Barta's bound for the XXZ model on a 20-site fragment of the honeycomb lattice

For 20 spins 1/2, H = Σ (SᵢˣSⱼˣ + SᵢʸSⱼʸ + 0.5 SᵢᶻSⱼᶻ) over 22 bonds: 1–2, 2–4, 3–4, 3–5, 4–6, 5–9, 6–7, 6–10, 7–11, 8–12, 9–10, 9–13, 10–14, 11–12, 11–15, 12–16, 13–17, 14–15, 14–18, 17–18, 18–19, 19–20. Bound the lowest energy E with total Sᶻ = 0, and the step from E to the lowest energy with Sᶻ = 1.

Bounds are rounded outwards (lower ones down, upper ones up) unless marked “about”, and the stars' minima are rounded down. Errors and the step's range come from the printed bounds.

Rotating the sublattice {1,4,5,7,10,12,13,15,18,20} by π about z (Marshall) makes every exchange element −1/2, so E ≥ min Hψ/ψ for any ψ > 0 on the 184,756 configurations with 10 spins down. If a counts antiparallel bonds, ψ = 1 has Hψ/ψ = 2.75 − 0.75a. As a is at most 22 and averages 22×2×10×10/(20×19) = 220/19, −13.75 ≤ E ≤ −5.934.

Take ψ = tᵃ with t = 1.29. Exchanging an antiparallel bond's spins adds −½t^(the change in a) to the diagonal energy. The worst configuration at each a:
a | configurations | down spins of the worst | Hψ/ψ
22 | 2 | {2,3,6,8,9,11,14,16,17,19} | −2.75 − ½(2t⁻¹ + 4t⁻² + 10t⁻³ + 6t⁻⁴) ≥ −8.140
21 | 4 | {1,3,6,8,9,11,14,16,17,19} | −2.5 − ½(t + 2t⁻¹ + 5t⁻² + 8t⁻³ + 5t⁻⁴) ≥ −8.189
20 | 28 | {2,3,6,8,9,11,13,14,16,19} | −2.25 − ½(t² + 4t⁻¹ + 5t⁻² + 6t⁻³ + 4t⁻⁴) ≥ −8.255
19 | 168 | {1,4,5,6,9,11,12,14,17,19} | −2 − ½(3 + 8t⁻¹ + 3t⁻² + 3t⁻³ + 2t⁻⁴) ≥ −8.563
18 | 598 | {2,3,7,8,9,10,15,16,17,19} | −1.75 − ½(4 + 12t⁻¹ + 2t⁻²) ≥ −9.003
17 | 1880 | {1,3,7,8,9,10,15,16,17,19} | −1.5 − ½(2t + 4 + 9t⁻¹ + 2t⁻²) ≥ −8.880
16 | 5136 | {1,4,5,6,8,13,14,15,16,19} | −1.25 − ½(t³ + t + 6 + 7t⁻¹ + t⁻²) ≥ −8.982
15 | 10,880 | {1,5,6,7,8,10,15,16,17,19} | −1 − ½(t⁴ + 2t + 6 + 6t⁻¹) ≥ −9.001
14 | 18,514 | {1,5…9,15,16,18,19} | −0.75 − ½(2t² + 5t + 5 + 2t⁻¹) ≥ −8.915
13 | 26,484 | {2,4,5,7,9,11,12,13,18,19} | −0.5 − ½(t⁴ + t³ + t² + 3t + 5 + 2t⁻¹) ≥ −9.001
12 | 31,280 | {2,4,6,8,9,10,13,15,16,19} | −0.25 − ½(3t³ + 2t² + 3t + 2 + 2t⁻¹) ≥ −8.845
11 | 30,304 | {1,3,6,7,8,10,14,16,17,18} | −½(t⁴ + 3t³ + 2t² + t + 3 + t⁻¹) ≥ −8.802
10 | 25,366 | {1,3,4,6,8,10,12,14,17,18} | 0.25 − ½(t⁴ + 3t³ + 3t² + t + 1 + t⁻¹) ≥ −8.384
9 | 17,652 | {1,5…10,14,18,19} | 0.5 − ½(t⁴ + 4t³ + 2t² + 2t) ≥ −8.133
8 | 9968 | {3,4,6,8,10,12,14,16,17,18} | 0.75 − ½(2t⁴ + 4t³ + 2t²) ≥ −7.977
7 | 4448 | {2,4,6,8,9,10,12,13,16,17} | 1 − ½(2t⁴ + 4t³ + t) ≥ −6.708
6 | 1568 | {1,2,4,6,8,9,10,12,13,16} | 1.25 − ½(2t⁴ + 3t³ + t²) ≥ −5.572
5 | 396 | {3,5,8…12,14,15,16} | 1.5 − ½(2t⁴ + 3t³) ≥ −4.490
4 | 72 | {1,2,3,4,6,7,10,11,14,15} | 1.75 − ½(3t⁴ + t²) ≥ −3.236
3 | 8 | {1,2,4,6,7,8,11,12,15,16} | 2 − ½(t⁴ + 2t³) ≥ −1.532
So E ≥ −9.003. Raising t worsens the row a = 13, and lowering it a = 18. Numerically, those values of a hold 8.2% and 10% of the true state's weight.

For comparison, a star of d bonds with Sᶻ = m has its lowest level at −Δ/4 − ½√((d+1)²/4 + (Δ² − 1)m²) if |m| ≤ (d − 1)/2, where Δ = 0.5 is the zz coupling. Its polarized states, at Δd/4, lie higher. H is the sum of the stars of 1, 2 and 3 bonds around {1,4,5,7,10,12,13,15,18,20}, with the minima −0.125 − 2/4, −0.125 − ½√(1.5² − 0.75×0.5²) and −0.125 − 4/4, so E ≥ −2×0.625 − 4×0.844 − 4×1.125 = −9.126.

The eigenvector certifies −7.77494 ≤ E ≤ −7.77493. Barta's and Rayleigh's bounds, each optimized, with parameters counted after symmetry and errors relative to that upper end:
  tᵃ (1 parameter, 0.3 s): −9.002 (16%) and −7.372 (5.2%)
  a factor per bond (12 parameters, 0.5 s): −8.539 (9.8%) and −7.571 (2.6%)
  + pairs at distance 2 (30 parameters, 1 s): −8.315 (6.9%) and −7.700 (0.96%)
  + all pairs (83 parameters, 7 s): −8.031 (3.3%) and −7.755 (0.26%)
Rayleigh's best t is about 1.418, and at its unrounded value Barta's bound is about −11.0.

With 9 spins down, such functions give [−8.005, −7.702]. So by them alone the step lies between −8.005 + 7.755 = −0.25 and −7.702 + 8.031 = 0.329, which doesn't even show its sign. That sector's eigenvector certifies [−7.71997, −7.71996], and the two eigenvectors narrow the difference to [0.05496, 0.05498].